A trapped particle with a non-parabolic dispersion

(a) A particle on the line has the energy K + x², with ħ = 1 and K = p⁶ + 4p⁴, where p is its momentum. Enclose its lowest level, written E₀.
(b) As in (a), with K = 4p⁶ + 4p⁴.
(c) As in (a), with K = 9p⁶ + 4p⁴.

Bounds are rounded outwards (lower ones down, upper ones up). Gaps and percentages come from the rounded numbers as printed.

(a) In momentum space the trap acts as the kinetic energy and K as the potential. Renaming p as x gives H = −d²/dx² + V. Here V = x⁶ + 4x⁴. The ground state has no node, so work among even states. By symmetry all formulas are written for x > 0.

For real W(x), integrating ‖ψ′ + Wψ‖² by parts gives H = A†A + U, with A = d/dx + W and U = V + W′ − W² (W(0) = 0 leaves no boundary term). As A†A ≥ 0, E₀ ≥ inf U, and a number lies under U if the difference can be written with no negative term.

With W = ax, U = x⁶ + 4x⁴ − a²x² + a, and inf U is largest near a = 1.65. For W = 3x/2,
  W′ = 3/2 and W² = 9x²/4
  U = x⁶ + 4x⁴ − 9x²/4 + 3/2
  U − 6/5 = x⁶ + 4x⁴ − 9x²/4 + 3/10 = (x² − 1/4)²(x² + 67/16) + (5/16)(x² − 7/20)² ≥ 0
so E₀ ≥ 6/5 = 1.2.

With W = bx³ + ax, U = (1 − b²)x⁶ + (4 − 2ab)x⁴ + (3b − a²)x² + a, and inf U is largest near a = 1.79 and b = 1.00. For W = x³ + 9x/5,
  W′ = 3x² + 9/5 and W² = x⁶ + 18x⁴/5 + 81x²/25
  U = 2x⁴/5 − 6x²/25 + 9/5
  U − 441/250 = 2x⁴/5 − 6x²/25 + 9/250 = (2/5)(x² − 3/10)² ≥ 0
so E₀ ≥ 441/250 = 1.764.

Upper bound. The mean energy of any trial state is at least E₀. The state ψ = e^(−ax²/2) has ⟨xⁿ⁺²⟩/⟨xⁿ⟩ = (n + 1)/(2a), and kinetic energy a/2. So ⟨H⟩ = a/2 + 15/(8a³) + 3/a², which has a minimum near a = 2.54, and a = 5/2 gives E₀ ≤ 5/4 + 3/25 + 12/25 = 37/20 = 1.85.

A more flexible state does better. Take ψ = (1 + 4x²/3)φ with φ = e^(−2x²), so that ψ′/φ = −16x³/3 − 4x/3. Averaging over the normalized φ², ⟨xⁿ⁺²⟩/⟨xⁿ⟩ = (n + 1)/8, so ⟨x²⟩ = 1/8, ⟨x⁴⟩ = 3/64, ⟨x⁶⟩ = 15/512, ⟨x⁸⟩ = 105/4096 and ⟨x¹⁰⟩ = 945/32768. Then
  norm = ⟨16x⁴/9 + 8x²/3 + 1⟩ = 1/12 + 1/3 + 1 = 17/12
  kinetic = ⟨256x⁶/9 + 128x⁴/9 + 16x²/9⟩ = 5/6 + 2/3 + 2/9 = 31/18
  potential = ⟨16x¹⁰/9 + 88x⁸/9 + 35x⁶/3 + 4x⁴⟩ = 105/2048 + 385/1536 + 175/512 + 3/16 = 5107/6144
and E₀ ≤ (31/18 + 5107/6144)/(17/12) = 47065/26112 < 1.8025.

So 1.7640 ≤ E₀ ≤ 1.8025, a gap of 2.1% of the zero-point energy. Numerically (uncertified) E₀ ≈ 1.79671. On the same scale the lower bounds 1.2000 and 1.7640 miss it by 33% and 1.8%, and the upper bounds 1.8500 and 1.8025 by 3.0% and 0.32%.

(b) Here V = 4x⁶ + 4x⁴.

With W = ax, U = 4x⁶ + 4x⁴ − a²x² + a, and inf U is largest near a = 1.79. For W = 2x,
  W′ = 2 and W² = 4x²
  U = 4x⁶ + 4x⁴ − 4x² + 2
  U − 5/4 = 4x⁶ + 4x⁴ − 4x² + 3/4 = (x² − 1/3)²(4x² + 20/3) + 1/108 ≥ 0
so E₀ ≥ 5/4 = 1.25.

Upper bound. The state ψ = e^(−ax²/2) has ⟨xⁿ⁺²⟩/⟨xⁿ⟩ = (n + 1)/(2a), and kinetic energy a/2. So ⟨H⟩ = a/2 + 15/(2a³) + 3/a², which has a minimum near a = 3.00, and a = 3 gives E₀ ≤ 3/2 + 5/18 + 1/3 = 19/9 < 2.112.

A more flexible state does better. Take ψ = (1 + 3x²/2)φ with φ = e^(−9x²/4), so that ψ′/φ = −27x³/4 − 3x/2. Averaging over the normalized φ², ⟨xⁿ⁺²⟩/⟨xⁿ⟩ = (n + 1)/9, so ⟨x²⟩ = 1/9, ⟨x⁴⟩ = 1/27, ⟨x⁶⟩ = 5/243, ⟨x⁸⟩ = 35/2187 and ⟨x¹⁰⟩ = 35/2187. Then
  norm = ⟨9x⁴/4 + 3x² + 1⟩ = 1/12 + 1/3 + 1 = 17/12
  kinetic = ⟨729x⁶/16 + 81x⁴/4 + 9x²/4⟩ = 15/16 + 3/4 + 1/4 = 31/16
  potential = ⟨9x¹⁰ + 21x⁸ + 16x⁶ + 4x⁴⟩ = 35/243 + 245/729 + 80/243 + 4/27 = 698/729
and E₀ ≤ (31/16 + 698/729)/(17/12) = 33767/16524 < 2.044.

So 1.250 ≤ E₀ ≤ 2.044, a gap of 39% of the zero-point energy. Numerically (uncertified) E₀ ≈ 2.0269. On the same scale the lower bound misses it by 38%, and the upper bounds 2.112 and 2.044 by 4.2% and 0.84%.

(c) Here V = 9x⁶ + 4x⁴.

With W = ax, U = 9x⁶ + 4x⁴ − a²x² + a, and inf U is largest near a = 1.95. For W = 2x,
  W′ = 2 and W² = 4x²
  U = 9x⁶ + 4x⁴ − 4x² + 2
  U − 11/8 = 9x⁶ + 4x⁴ − 4x² + 5/8 = 9x²(x² − 1/3)² + 10(x² − 1/4)² ≥ 0
so E₀ ≥ 11/8 = 1.375.

With W = bx³ + ax, U = (9 − b²)x⁶ + (4 − 2ab)x⁴ + (3b − a²)x² + a, and inf U is largest near a = 2.20 and b = 1.99. For W = 2x³ + 11x/5,
  W′ = 6x² + 11/5 and W² = 4x⁶ + 44x⁴/5 + 121x²/25
  U = 5x⁶ − 24x⁴/5 + 29x²/25 + 11/5
  U − 11/5 = 5x⁶ − 24x⁴/5 + 29x²/25 = 5x²(x² − 12/25)² + x²/125 ≥ 0
so E₀ ≥ 11/5 = 2.2.

Upper bound. The state ψ = e^(−ax²/2) has ⟨xⁿ⁺²⟩/⟨xⁿ⟩ = (n + 1)/(2a), and kinetic energy a/2. So ⟨H⟩ = a/2 + 135/(8a³) + 3/a², which has a minimum near a = 3.46, and a = 7/2 gives E₀ ≤ 7/4 + 135/343 + 12/49 = 3277/1372 < 2.389.

A more flexible state does better. Take ψ = (1 + 3x²/2)φ with φ = e^(−21x²/8), so that ψ′/φ = −63x³/8 − 9x/4. Averaging over the normalized φ², ⟨xⁿ⁺²⟩/⟨xⁿ⟩ = 2(n + 1)/21, so ⟨x²⟩ = 2/21, ⟨x⁴⟩ = 4/147, ⟨x⁶⟩ = 40/3087, ⟨x⁸⟩ = 80/9261 and ⟨x¹⁰⟩ = 160/21609. Then
  norm = ⟨9x⁴/4 + 3x² + 1⟩ = 3/49 + 2/7 + 1 = 66/49
  kinetic = ⟨3969x⁶/64 + 567x⁴/16 + 81x²/16⟩ = 45/56 + 27/28 + 27/56 = 9/4
  potential = ⟨81x¹⁰/4 + 36x⁸ + 21x⁶ + 4x⁴⟩ = 360/2401 + 320/1029 + 40/147 + 16/147 = 6064/7203
and E₀ ≤ (9/4 + 6064/7203)/(66/49) = 89083/38808 < 2.296.

So 2.200 ≤ E₀ ≤ 2.296, a gap of 4.2% of the zero-point energy. Numerically (uncertified) E₀ ≈ 2.2758. On the same scale the lower bounds 1.375 and 2.200 miss it by 40% and 3.3%, and the upper bounds 2.389 and 2.296 by 5.0% and 0.89%.